Rabi model with a Stark term: bounds on ⟨a†a⟩

A doublet (σz = ±1, σ₊ = σ₋† = |↑⟩⟨↓|) couples to an untruncated oscillator a. In units of a's quantum,
H = a†a + 2.5σz − 0.25σz a†a + 0.8(a + a†)(σ₊ + σ₋).
Enclose ⟨a†a⟩ in the lowest of the states that H connects to |0,↓⟩ (no quanta).

Bounds are rounded outwards (lower ones down, upper ones up), and pivots are rounded down. Widths come from the printed numbers.

aσ₊ annihilates |0,↓⟩, and a†σ₊ and a†σ₋ alternately generate |0,↓⟩, |1,↑⟩, |2,↓⟩, |3,↑⟩, |4,↓⟩, …. In this chain d(n) = ⟨n|H|n⟩ and β(n) = ⟨n−1|H|n⟩², counting sites from 0.
|2j,↓⟩: d(2j) = 2j − 2.5 + 0.25(2j) = 2.5j − 2.5, β(2j) = 0.64(2j).
|2j+1,↑⟩: d(2j+1) = (2j+1) + 2.5 − 0.25(2j+1) = 1.5j + 3.25, β(2j+1) = 0.64(2j+1).
Thus d = −2.5, 3.25, 0, 4.75, 2.5, 6.25, 5, 7.75, … and β = 0, 0.64, 1.28, 1.92, 2.56, 3.2, 3.84, 4.48, ….

The lowest state is a trial state for H + εa†a, whose lowest level therefore obeys E(ε) ≤ E(0) + ε⟨a†a⟩. So E(0) is needed from above, and E(±ε) from below. The state ψ = (100, −15, 7, −1) has Σψ² = 10275 and Σdψ² = −25000 + 731.25 + 4.75 = −24264, and the links subtract 2(1500√0.64 + 105√1.28 + 7√1.92) ≥ 2656.9, so ⟨H⟩ ≤ (−24264 − 2656.9)/10275 ≤ −2.62. Its own value of a†a, (225 + 98 + 3)/10275 ≈ 0.0317, is no bound.

For ε = 0.05, d(2j) = 2.6j − 2.5 and d(2j+1) = 1.6j + 3.3. For any weight q > 0, a link can lower the energy by at most qψ(n)² + (β/q)ψ(n−1)², by a completed square. So H ≥ diag R, with R(n) = d(n) − q(n) − β(n+1)/q(n+1) and q(0) = 0. The weights q(2j) = 0.64(2j) and q(2j+1) = 0.64(2j+1) give
R(2j) = 2.6j − 2.5 − 0.64(2j) − 1 = 1.32j − 3.5,
R(2j+1) = 1.6j + 3.3 − 0.64(2j+1) − 1 = 0.32j + 1.66.
Beyond site 3, R(n) ≥ R(4) = −0.86 ≥ x = −2.6189, so there the pivots of H − x, eliminated inwards by p(n) = d(n) − x − β(n+1)/p(n+1), are at least q(n). From q(4) = 2.56, rounding down:
p(3): 7.5189 − 2.56/2.56 → 6.5189
p(2): 2.7189 − 1.92/6.5189 → 2.4243
p(1): 5.9189 − 1.28/2.4243 → 5.3909
p(0): 0.1189 − 0.64/5.3909 → 0.0001
All are positive, so E(0.05) ≥ −2.6189.

For ε = −0.05, d(2j) = 2.4j − 2.5 and d(2j+1) = 1.4j + 3.2. The same q gives R(2j) = 1.12j − 3.5 and R(2j+1) = 0.12j + 1.56. Beyond site 3, R(n) ≥ R(4) = −1.26 ≥ x = −2.6222, and from q(4) = 2.56:
p(3): 7.2222 − 2.56/2.56 → 6.2222
p(2): 2.5222 − 1.92/6.2222 → 2.2136
p(1): 5.8222 − 1.28/2.2136 → 5.2439
p(0): 0.1222 − 0.64/5.2439 → 0.0001
So E(−0.05) ≥ −2.6222.

Hence ⟨a†a⟩ ≥ (−2.6189 + 2.62)/0.05 = 0.022 and ⟨a†a⟩ ≤ (−2.62 + 2.6222)/0.05 = 0.044. With more digits in the energies, and ⟨a†a⟩ ≈ 0.0330 as the scale:
last site kept | ε | lower | upper | width/⟨a†a⟩
1 | ±0.1 | −0.20 | 0.25 | 14
1 | ±0.01 | −2.17 | 2.22 | 133
1 | ±0.001 | −21.9 | 22.0 | 1330
3 | ±0.1 | 0.0293 | 0.0375 | 0.25
3 | ±0.01 | 0.012 | 0.055 | 1.3
3 | ±0.001 | −0.18 | 0.25 | 13
8 | ±0.1 | 0.0312 | 0.0351 | 0.12
8 | ±0.01 | 0.03279 | 0.03318 | 0.012
8 | ±0.001 | 0.032966 | 0.033006 | 0.0012

The curvature −E″(0) ≈ 0.038 adds about 0.038|ε| to the width at small ε, while errors in the energies are divided by |ε|. From the row with last site 8 and ε = ±0.001, 0.032966 ≤ ⟨a†a⟩ ≤ 0.033006.